A renormalized lower bound for the transverse-field Ising chain with second-neighbour bonds

Each site n ∈ ℤ has a spin ½, with Pauli matrices Xₙ, Yₙ, Zₙ, and

H = Σₙ [−XₙXₙ₊₁ − XₙXₙ₊₂ − 2 Zₙ].

Bound the ground-state energy per site, e, by consistent marginals that a matrix-product tensor compresses.

Bounds are rounded outwards (lower ones down, upper ones up). Gaps come from the printed numbers.

Take the matrix-product state with A(↑) = [[30, 3], [3, 21]] and A(↓) = [[−17, 5], [5, 2]]. On the entries 11, 12, 22 of a symmetric M, its transfer map M → ΣAMAᵀ is [[1189, 10, 34], [5, 630, 73], [34, 146, 445]], with leading eigenvalue 1190.80. Contracting with the fixed point [[0.954, 0.015], [0.015, 0.046]] (shown rounded) on both sides gives ⟨XₙXₙ₊₁⟩ = 0.7404, ⟨XₙXₙ₊₂⟩ = 0.7299 and ⟨Zₙ⟩ = 0.5205, so e ≤ −2.5113. Bond dimension χ = 16 gives e ≤ −2.51368. The best product state found has −2.50000, which puts the correlation energy at about 0.01368. Gaps to −2.51368, in brackets below, are fractions of that.

Minimizing the energy over density matrices of a window whose left and right marginals agree gives e ≥ −2.667 on 3 sites (11×), −2.602 on 4 (646%), −2.559 on 5 (331%), −2.542 on 6 (207%), −2.532 on 7 (134%) and −2.526 on 8 (90%), the last in 14 s.

Beyond six sites, keep only ω = (1⊗W⊗1)ρ(1⊗W⊗1)ᵀ, of side 4χ², where W sends the inner spins to the product of their matrices: ↑↑ → [[909, 153], [153, 450]], ↑↓ → [[−495, 156], [54, 57]], ↓↑ → [[−495, 54], [156, 57]], ↓↓ → [[314, −75], [−75, 29]], and so on. If R and L multiply in one more spin's matrix on the right and on the left, the next length's ω′ ⪰ 0 has tr_right ω′ = (1⊗R)ω(1⊗R)ᵀ and tr_left ω′ = (L⊗1)ω(L⊗1)ᵀ. The state is also averaged over the rotation by π about z, which the six-site ρ must respect. The true state meets all these conditions whatever the tensor, so each entry below is a lower bound on e. A column ends when it stalls, closes the gap or reaches a preset length.

sites | side of ρ | the tensor above | a χ = 3 tensor with energy −2.51348 | a χ = 4 tensor with energy −2.51368
8 | 256 | −2.526 (90%), 0.2 s | −2.526 (90%), 0.3 s | −2.526 (90%), 2 s
12 | 4096 | −2.5171 (25%), 0.2 s | −2.5167 (22%), 1 s | −2.5166 (21%), 11 s
16 | 65536 | −2.5152 (11%), 0.3 s | −2.51465 (7.1%), 2 s | −2.51454 (6.3%), 25 s
24 | 2²⁴ | −2.51447 (5.8%), 0.5 s | −2.51397 (2.1%), 5 s | −2.51379 (0.80%), 45 s
32 | 2³² | −2.51440 (5.3%), 0.6 s | −2.51391 (1.7%), 9 s | not run

Compression leaves a gap of 0.00011 at best in this table, 112 times smaller than the 0.01232 of eight full sites. A random χ = 2 tensor gives −2.532 (134%) on 12 sites. Altogether −2.51379 ≤ e ≤ −2.51368. The lower bound comes from the table's entry for 24 sites and χ = 4, and the upper from the state with χ = 16, by separate certificates that are not printed.

uncertified mean | optimum on 24 sites, χ = 4 | a trial state of large χ
XₙXₙ₊₁ | 0.7254 | 0.7263
XₙXₙ₊₂ | 0.7219 | 0.7229
Zₙ | 0.5333 | 0.5322